Bound states of a waveguide junction with four leads

· · · · · · ↑ ·
· · · · · A B ·
· ↑ · C D E · ·
· F G H I J K L
← M · · ↓ · N ·

The lettered columns are 5, 5, 5, 3, 3, 4 and 3 wide, and the rows, from the top, 4, 3, 5 and 3 high. Each arrow continues its row or column to infinity. With hard walls, bound the eigenvalues λₙ of −∇² below the continuum.

Bounds are rounded outwards (lower ones down, upper ones up). Gaps and binding energies come from the printed numbers.

The leads are 3, 4 and 5 wide, so the continuum's edge is π²/25 = 0.3947842. Hersch's method gives each shared border its own number p, and adds p∫ψ² over that border to the energy on one side and −p∫ψ² on the other, which changes nothing in total. Each piece then separates into intervals with these Robin coefficients at their ends (∞ at walls), and λ₁ is at least the lowest piece's level. The table gives each interval's two coefficients and its ground state, with rounded constants and coordinates measured within the piece, and adds up the exact levels, each rounded down.

piece | x ends: ground state | y ends: ground state | level ≥
A | (∞, 0.44): sin(0.709x) | (−0.57, ∞): sinh(0.557(4−y)) | 0.502 − 0.311 = 0.191
B | (−0.44, ∞): sinh(0.407(4−x)) | (∞, 0.66): sin(0.601y) | −0.167 + 0.360 = 0.193
C | (∞, −0.02): sin(0.301x) | (−0.23, ∞): sin(0.312(3−y)) | 0.090 + 0.097 = 0.187
D | (0.02, 0.03): cos(0.128x − 0.15) | (−0.14, ∞): sin(0.415(3−y)) | 0.016 + 0.172 = 0.188
E | (−0.03, ∞): sin(0.504(3−x)) | (−0.3, 0.57): sinh(0.254(3−y) + 0.48) | 0.253 − 0.065 = 0.188
F | (∞, −0.09): sin(0.243x) | (0.42, 0.46): cos(0.356y − 0.87) | 0.059 + 0.126 = 0.185
G | (0.09, −0.45): cosh(0.456x + 0.20) | (∞, ∞): sin(πy/5) | −0.209 + 0.394 = 0.185
H | (0.45, −0.1): sin(0.125x + 0.27) | (∞, 0.23): sin(0.415y) | 0.015 + 0.172 = 0.187
I | (0.1, 0.15): cos(0.279x − 0.34) | (0.95, 0.14): sin(0.328y + 0.33) | 0.077 + 0.107 = 0.184
J | (−0.15, 0.27): sinh(0.0211(3−x) + 0.078) | (∞, 0.3): sin(0.435y) | −0.001 + 0.189 = 0.188
K | (−0.27, 0.52): sinh(0.243(4−x) + 0.51) | (0.68, ∞): sin(0.501(5−y)) | −0.060 + 0.251 = 0.191
L | (−0.52, ∞): sinh(0.457(3−x)) | (∞, ∞): sin(πy/5) | −0.209 + 0.394 = 0.185
M | (0.95, ∞): sin(0.527(5−x)) | (∞, −0.42): sinh(0.302y) | 0.277 − 0.092 = 0.185
N | (∞, ∞): sin(πx/4) | (∞, −0.68): sinh(0.654y) | 0.616 − 0.428 = 0.188

The leads at I and M, with p = −0.95, have π²/9 − 0.95² ≥ 0.194, the lead at F, with p = −0.46, has π²/25 − 0.46² ≥ 0.183 and the lead at B, with p = −0.66, has π²/16 − 0.66² ≥ 0.181. So λ₁ ≥ 0.181.

Cutting off a lead 1.5 widths down with a Robin wall of coefficient κ leaves a tail that costs at least its threshold minus κ². So λₙ is at least the smaller of that and the cut region's n-th level, which finite elements bound by Lehmann–Goerisch. The same functions, with tails that decay at the rate κ, give upper bounds. Binding is the edge minus the upper bound.

n | widest lead's κ | lower | upper | binding/edge | gap/binding
1 | 0.4387 | 0.202234 | 0.202237 | 48.8% | 0.0016%
2 | 0.2726 | 0.320377 | 0.320404 | 18.8% | 0.036%
3 | 0.2101 | 0.350613 | 0.350623 | 11.2% | 0.023%

Neumann cuts at the arrows' tails (Robin ones in narrower leads) leave level 4 at or above 0.4350, so exactly three levels lie below the edge. The maps give the trial probabilities in percent (uncertified), with the sign of ψ, or ± where both signs matter.

n = 1, with under 1% in the leads:
 ·  ·  ·  · <1 <1  ·
 ·  ·  8 10  4  ·  ·
<1  1 28 33 14  2 <1
<1  ·  ·  ·  · <1  ·

n = 2, with 11% in the leads (rounding makes the sum 99%):
  ·   ·   ·   ·  <1  <1   ·
  ·   ·  <1  <1  <1   ·   ·
+55 +19  +4  −1  −2  −2  <1
 +5   ·   ·   ·   ·  <1   ·

n = 3, with 2% in the leads:
  ·   ·   ·   ·  <1  <1   ·
  ·   ·  −6  ±1  +2   ·   ·
 +8  ±3 −24  ±3 +20 +26  +2
 +1   ·   ·   ·   ·  +2   ·